Lattice gas on the 1/5-depleted square lattice, with a hard core, V₁′, V₂, V₂′ and V₃

The infinite 1/5-depleted square lattice consists of the integer points (x, y) with x + 2y not divisible by 5, with metric R² = x² + y². Each site has an occupation n = 0 or 1, and H = Σ V nᵢnⱼ, counting each pair once, with couplings labelled by symmetry class. No two particles may form a pair of class 1.

class | R² | example | pairs per site
1 | 1 | (1,0) to (2,0) | 1
1′ | 1 | (0,1) to (1,1) | 1/2
2 | 2 | (1,0) to (0,1), ends share no class-1 neighbours | 1
2′ | 2 | (1,0) to (2,1), ends share 2 class-1 neighbours | 1/2
3 | 4 | (1,0) to (3,0), a site at its midpoint | 1

Bound the least energy per site E₀ at each density θ from 0 to close packing, for (V₁′, V₂, V₂′, V₃) = (10, 2, 5, 4), (3, 3, −3, −2), (6, 1, −3, 2) and (6, 2, 1, 1).

With spatial averages θ = ⟨n⟩ and P = ⟨nᵢnⱼ⟩, the energy per site is E = (1/2)V₁′P₁′ + V₂P₂ + (1/2)V₂′P₂′ + V₃P₃. An inequality that holds in every state of a small cluster can be averaged over all the cluster's symmetry images. That makes it a linear constraint on these moments in any configuration, periodic or not. Below, a, b, c, … are the values on a cluster's sites, in order, and brackets give the classes of their pairs. Coexisting domains of two structures attain the chord between their points (θ, E). Kanamori's method proves a chord to be E₀ by writing E minus the chord as a sum of nonnegative terms.

For (10, 2, 5, 4), E = 5P₁′ + 2P₂ + (5/2)P₂′ + 4P₃. A search of periodic cells suggests these structures, with moments (θ, P₁′, P₂, P₂′, P₃):
I: the empty lattice; (0, 0, 0, 0, 0); E = 0
II: particles only where 2x − y ≡ 4 mod 5 (4-site cell); (1/4, 0, 0, 0, 0); E = 0
III: particles only where x + y ≡ 0 mod 3 (12-site cell); (1/3, 0, 1/6, 1/6, 0); E = 3/4
IV: particles only where 2x − y ≡ 1, 4, 8 mod 10 (8-site cell); (3/8, 0, 1/8, 1/4, 1/8); E = 11/8
V: particles only where 2x − y ≡ 2, 3 mod 5 (4-site cell); (1/2, 1/2, 0, 1/2, 0); E = 15/4

Chord I–II is exact, as E = 5P₁′ + 2P₂ + (5/2)P₂′ + 4P₃ ≥ 0.
On the square a (1,0), b (2,0), c (1,1), d (2,1) [ab, ac, bd, cd excluded; ad, bc in class 2′], the integer N = a+b+c+d has ⟨N⟩ = 4θ and ⟨N²⟩ = 4θ + 4P₂′, so (N−1)(N−2) ≥ 0 gives L₁ = 1 − 4θ + 2P₂′ ≥ 0.
On the 4-site cluster a (1,0), b (0,1), c (1,1), d (2,1) [ac, cd excluded; bc in 1′; ab in 2; ad in 2′; bd in 3], N = a+b+c+d has ⟨N⟩ = 4θ and ⟨N²⟩ = 4θ + 2P₁′ + 2P₂ + 2P₂′ + 2P₃, so (N−1)(N−2) ≥ 0 gives L₂ = 1 − 4θ + P₁′ + P₂ + P₂′ + P₃ ≥ 0.
Chord II–III is exact, as E − (9θ − 9/4) = (1/4)L₁ + 2L₂ + 3P₁′ + 2P₃ ≥ 0.
On (1,0), (2,0), (3,0) [ab excluded; bc in 1′; ac in 3], (a+b+c−1)(a+b+c−2) ≥ 0 gives L₃ = 1 − 3θ + P₁′ + P₃ ≥ 0.
Chord III–IV is exact, as E − (15θ − 17/4) = (1/4)L₁ + 2L₂ + 2L₃ + P₁′ ≥ 0.
On (1,0), (0,1), (1,1) [ac excluded; bc in 1′; ab in 2], (a+b+c−1)(a+b+c−2) ≥ 0 gives L₄ = 1 − 3θ + P₁′ + P₂ ≥ 0.
Chord IV–V is exact, as E − (19θ − 23/4) = (3/4)L₁ + L₂ + 3L₃ + L₄ ≥ 0.
On (1,0), (2,1) [in class 2′], L₅ = ⟨b(1−a)⟩ = θ − P₂′ ≥ 0.
Also 1/2 − θ = (1/2)L₁ + L₅, so V is close-packed.

So at chemical potential μ the ground state has θ = 1/4 for 0 < μ < 9, θ = 1/3 for 9 < μ < 15 and θ = 3/8 for 15 < μ < 19. A linear program at fixed θ also bounds E₀, starting from the range that the one-site moment leaves each term alone (Fréchet's inequalities). The table gives its bound at the θ of II, III, IV and V as larger clusters are admitted, and the worst gap there, relative to |E| = 15/4 of V.

θ | 1/4 | 1/3 | 3/8 | 1/2 | gap
each term alone (Fréchet) | 0 | 0 | 0 | 0 | 100%
plus L on ≤ 3 sites | 0 | 0 | 5/8 | 5/2 | 33%
plus L on ≤ 4 sites | 0 | 3/4 | 11/8 | 15/4 | 0

For (3, 3, −3, −2), E = (3/2)P₁′ + 3P₂ − (3/2)P₂′ − 2P₃. The candidates are:
I: θ = 0, E = 0
VI: particles only at (0,−1), (0,1), (2,1), (0,3), with periods (4,−2), (2,4) (16-site cell); (1/4, 0, 0, 0, 1/4); E = −1/2
VII: particles only where 2x − y ≡ 1, 4, 8, 12 mod 15 (12-site cell); (1/3, 0, 0, 1/6, 1/6); E = −7/12
VIII: particles only where x + y ≡ 0 mod 2 (8-site cell); (1/2, 0, 1/2, 1/2, 1/2); E = −1/4

On (1,0), (0,1), (2,1) [ab in 2; ac in 2′; bc in 3], (a+b−c)(a+b−c−1) ≥ 0 gives L₆ = θ + P₂ − P₂′ − P₃ ≥ 0.
Chord I–VI is exact, as E + 2θ = 2L₆ + (3/2)P₁′ + P₂ + (1/2)P₂′ ≥ 0.
Chord VI–VII is exact, as E − (−θ − 1/4) = (1/4)L₁ + 2L₆ + (3/2)P₁′ + P₂ ≥ 0.
Chord VII–VIII is exact, as E − (2θ − 5/4) = (1/4)L₁ + L₄ + 2L₆ + (1/2)P₁′ ≥ 0.
So θ = 1/4 for −2 < μ < −1 and θ = 1/3 for −1 < μ < 2. At θ = 1/3 the linear program's bound, with Fréchet's inequalities always kept, drops from −7/12 to −2/3 without L₁ and −7/6 without L₆. No other single L matters there.

For (6, 1, −3, 2), E = 3P₁′ + P₂ − (3/2)P₂′ + 2P₃. The candidates are:
I: θ = 0, E = 0
IX: particles only where 3x + y ≡ 2, 8 mod 10 (8-site cell); (1/4, 0, 0, 1/4, 0); E = −3/8
X: particles only at (1,−1), (−1,0), (3,0), (0,1), (2,2), (0,3), with periods (4,−2), (2,4) (16-site cell); (3/8, 0, 1/8, 3/8, 1/8); E = −3/16
V: θ = 1/2, E = 3/4

Chord I–IX is exact, as E + (3/2)θ = (3/2)L₅ + 3P₁′ + P₂ + 2P₃ ≥ 0.
On the sites of L₆, (b+c−a)(b+c−a−1) ≥ 0 gives L₇ = θ − P₂ − P₂′ + P₃ ≥ 0.
On a (0,−1), b (−1,0), c (1,0), d (−1,1), e (0,1), f (1,1), add these lines, whose means follow the arrows:
  a − (b + c + d + e + f) → −4θ
  2ef + bd → 3P₁′
  be + ce → 2P₂
  2df → 2P₃
  bc − ae → 0, in a further class 3′, with R² = 4
  bf − ad → 0, in a further class 4, with R² = 5
  cd − af → 0, in a further class 4′, with R² = 5
Over 36 allowed states the least sum is −1, so L₈ = 1 − 4θ + 3P₁′ + 2P₂ + 2P₃ ≥ 0.
Chord IX–X is exact, as E − ((3/2)θ − 3/4) = L₅ + (1/2)L₇ + (3/4)L₈ + (3/4)P₁′ ≥ 0.
Chord X–V is exact, as E − ((15/2)θ − 3) = 3L₃ + (1/2)L₅ + L₆ ≥ 0.
So θ = 1/4 for −3/2 < μ < 3/2 and θ = 3/8 for 3/2 < μ < 15/2.

For (6, 2, 1, 1), E = 3P₁′ + 2P₂ + (1/2)P₂′ + P₃. The candidates are:
I: θ = 0, E = 0
II: θ = 1/4, E = 0
VII: θ = 1/3, E = 1/4
IV: θ = 3/8, E = 1/2
V: θ = 1/2, E = 7/4

Chord I–II is exact, as E = 3P₁′ + 2P₂ + (1/2)P₂′ + P₃ ≥ 0.
Chord II–VII is exact, as E − (3θ − 3/4) = (1/4)L₁ + (1/2)L₈ + (3/2)P₁′ + P₂ ≥ 0.
Chord VII–IV is exact, as E − (6θ − 7/4) = (1/4)L₁ + L₄ + (1/2)L₈ + (1/2)P₁′ ≥ 0.
Chord IV–V is exact, as E − (10θ − 13/4) = (1/4)L₁ + L₃ + 2L₄ ≥ 0.
So θ = 1/4 for 0 < μ < 3, θ = 1/3 for 3 < μ < 6 and θ = 3/8 for 6 < μ < 10. At θ = 1/2 the linear program's bound drops from 7/4 to 3/2 without L₁. No other single L matters there.

The searches whose results were kept took 0.06 s, with candidate clusters and inequalities already listed.